The order of the levels of a linear potential with an exponential centre

In the continuum in three dimensions, H = −∇² + V(r) (ħ = 1, mass ½), with V(r) = r − 10e^(−3r). A level's label starts with its number of radial nodes plus one. In what order do the lowest levels come, and how short a proof does each step have?

Bounds are rounded outwards (lower ones down, upper ones up), and each staircase's heights away from the curve that it bounds, sometimes with an extra margin. Gaps between levels come from the printed numbers.

At a fixed energy ε, the reduced radial function obeys w″ = Qw, with Q = ℓ(ℓ + 1)/r² + (V − ε). By Sturm's theorem its zeros count the sector's levels below ε, and raising Q can only remove zeros. So a staircase above Q can prove that one level is below ε, and a staircase below Q that the next is above. The table lists consecutive levels from a validated integration, with the running number of states, not counting spin. It then gives the uncertified kinetic energy, the gap to the next level, between the middles of their intervals and relative to the lower one's kinetic energy, a separating ε, and the fewest steps found for the two staircases, with at most 60 each and round radii.

level | E between | states | ⟨T⟩ | gap | ε | steps
1s | 1.756 and 1.757 | 1 | 1.32 | 114% | 2.8 | 5 + 2
1p | 3.266 and 3.267 | 4 | 1.24 | 41% | 3.5 | 12 + 19
2s | 3.773 and 3.774 | 5 | 1.54 | 29% | 4.1 | 15 + 12
1d | 4.227 and 4.228 | 10 | 1.45 | 39% | 4.5 | 10 + 9
2p | 4.787 and 4.788 | 13 | 1.73 | 15% | 4.97 | 22 + 20
1f | 5.045 and 5.046 | 20 | 1.69 | 14% | 5.12 | 27 + 47
3s | 5.282 and 5.283 | 21 | 1.96 | 16% | 5.51 | 21 + 35
2d | 5.601 and 5.602 | 26 | 1.92 | 9.9% | 5.7 | 39 + 14
1g | 5.792 and 5.793 | 35 | 1.93 | – | – | –

Two of these pairs of staircases are written out below. On a step of height ±k², let a be k times its length. Then y = w′/w becomes k(y + k tanh a)/(k + y tanh a) for +k², and k(y − k tan a)/(k + y tan a) for −k². w starts at zero, and the last step adds a zero if it's entered with y < −k. A wall is an infinitely high step, which starts w at zero or ends the count. Each row gives the radius where a step ends, its height (proved in interval arithmetic), a, the new y and the zeros so far. The proof itself uses unrounded a and y.

For 2s < 4.1, Q = −4.1 + r − 10e^(−3r), and a staircase above Q must give at least two zeros:
r | height | a | y | zeros
0.38 | −6.9 | 0.9982 | 1.693 | 0
0.56 | −5.4 | 0.4183 | 0.4989 | 0
0.72 | −4.5 | 0.3394 | −0.2310 | 0
0.95 | −3.7 | 0.4424 | −1.211 | 0
1.3 | −3 | 0.6062 | −4.681 | 0
2.2 | −1.9 | 1.241 | 0.9770 | 1
2.5 | −1.6 | 0.3795 | 0.3613 | 1
2.8 | −1.3 | 0.3421 | −0.04017 | 1
3.1 | −0.9 | 0.2846 | −0.3217 | 1
3.4 | −0.6 | 0.2324 | −0.5600 | 1
3.7 | −0.3 | 0.1643 | −0.7837 | 1
4.1 | 0.1 | 0.1265 | −1.081 | 1
4.8 | 0.8 | 0.6261 | −1.777 | 1
6.7 | 2.7 | 3.122 | 1.814 | 2
∞ | wall | – | – | 2

For 1d > 4.1, Q = 6/r² − 4.1 + r − 10e^(−3r), and a staircase below Q must give no zeros:
r | height | a | y | zeros
0.79 | 5.369 | 1.831 | 2.439 | 0
1.1 | 1.589 | 0.3908 | 1.691 | 0
1.4 | 0.211 | 0.1378 | 1.166 | 0
1.7 | −0.385 | 0.1861 | 0.7749 | 0
2.8 | −0.677 | 0.9051 | −0.1240 | 0
3.1 | −0.537 | 0.2198 | −0.2991 | 0
3.4 | −0.377 | 0.1842 | −0.4548 | 0
3.7 | −0.182 | 0.1280 | −0.5907 | 0
4 | 0.038 | 0.05848 | −0.7039 | 0
4.5 | 0.274 | 0.2617 | −0.8690 | 0
5.4 | 0.696 | 0.7508 | −1.003 | 0
∞ | 1.505 | – | k ≈ 1.227 | 0

For 1d < 4.5, Q = 6/r² − 4.5 + r − 10e^(−3r), and a staircase above Q must give at least one zero:
r | height | a | y | zeros
0.71 | wall | – | ∞ | 0
1.15 | 6.93 | 1.158 | 3.208 | 0
1.5 | 0.87 | 0.3265 | 1.680 | 0
1.85 | −0.44 | 0.2322 | 0.9528 | 0
2.8 | −0.93 | 0.9161 | −0.1328 | 0
3.3 | −0.64 | 0.4000 | −0.5065 | 0
3.8 | −0.28 | 0.2646 | −0.8775 | 0
4.5 | 0.3 | 0.3834 | −1.635 | 0
6.5 | 2.15 | 2.933 | 1.628 | 1
∞ | wall | – | – | 1

For 2p > 4.5, Q = 2/r² − 4.5 + r − 10e^(−3r), and a staircase below Q must give at most one zero:
r | height | a | y | zeros
0.41 | 4.88 | 0.9057 | 3.072 | 0
0.72 | −1.08 | 0.3222 | 1.372 | 0
2.75 | −2.23 | 3.031 | 1.711 | 1
3.2 | −1.49 | 0.5493 | 0.5186 | 1
3.6 | −1.11 | 0.4214 | 0.03793 | 1
4 | −0.75 | 0.3464 | −0.2704 | 1
4.5 | −0.38 | 0.3082 | −0.5424 | 1
5.2 | 0.09 | 0.2100 | −0.7675 | 1
∞ | 0.77 | – | k ≈ 0.8775 | 1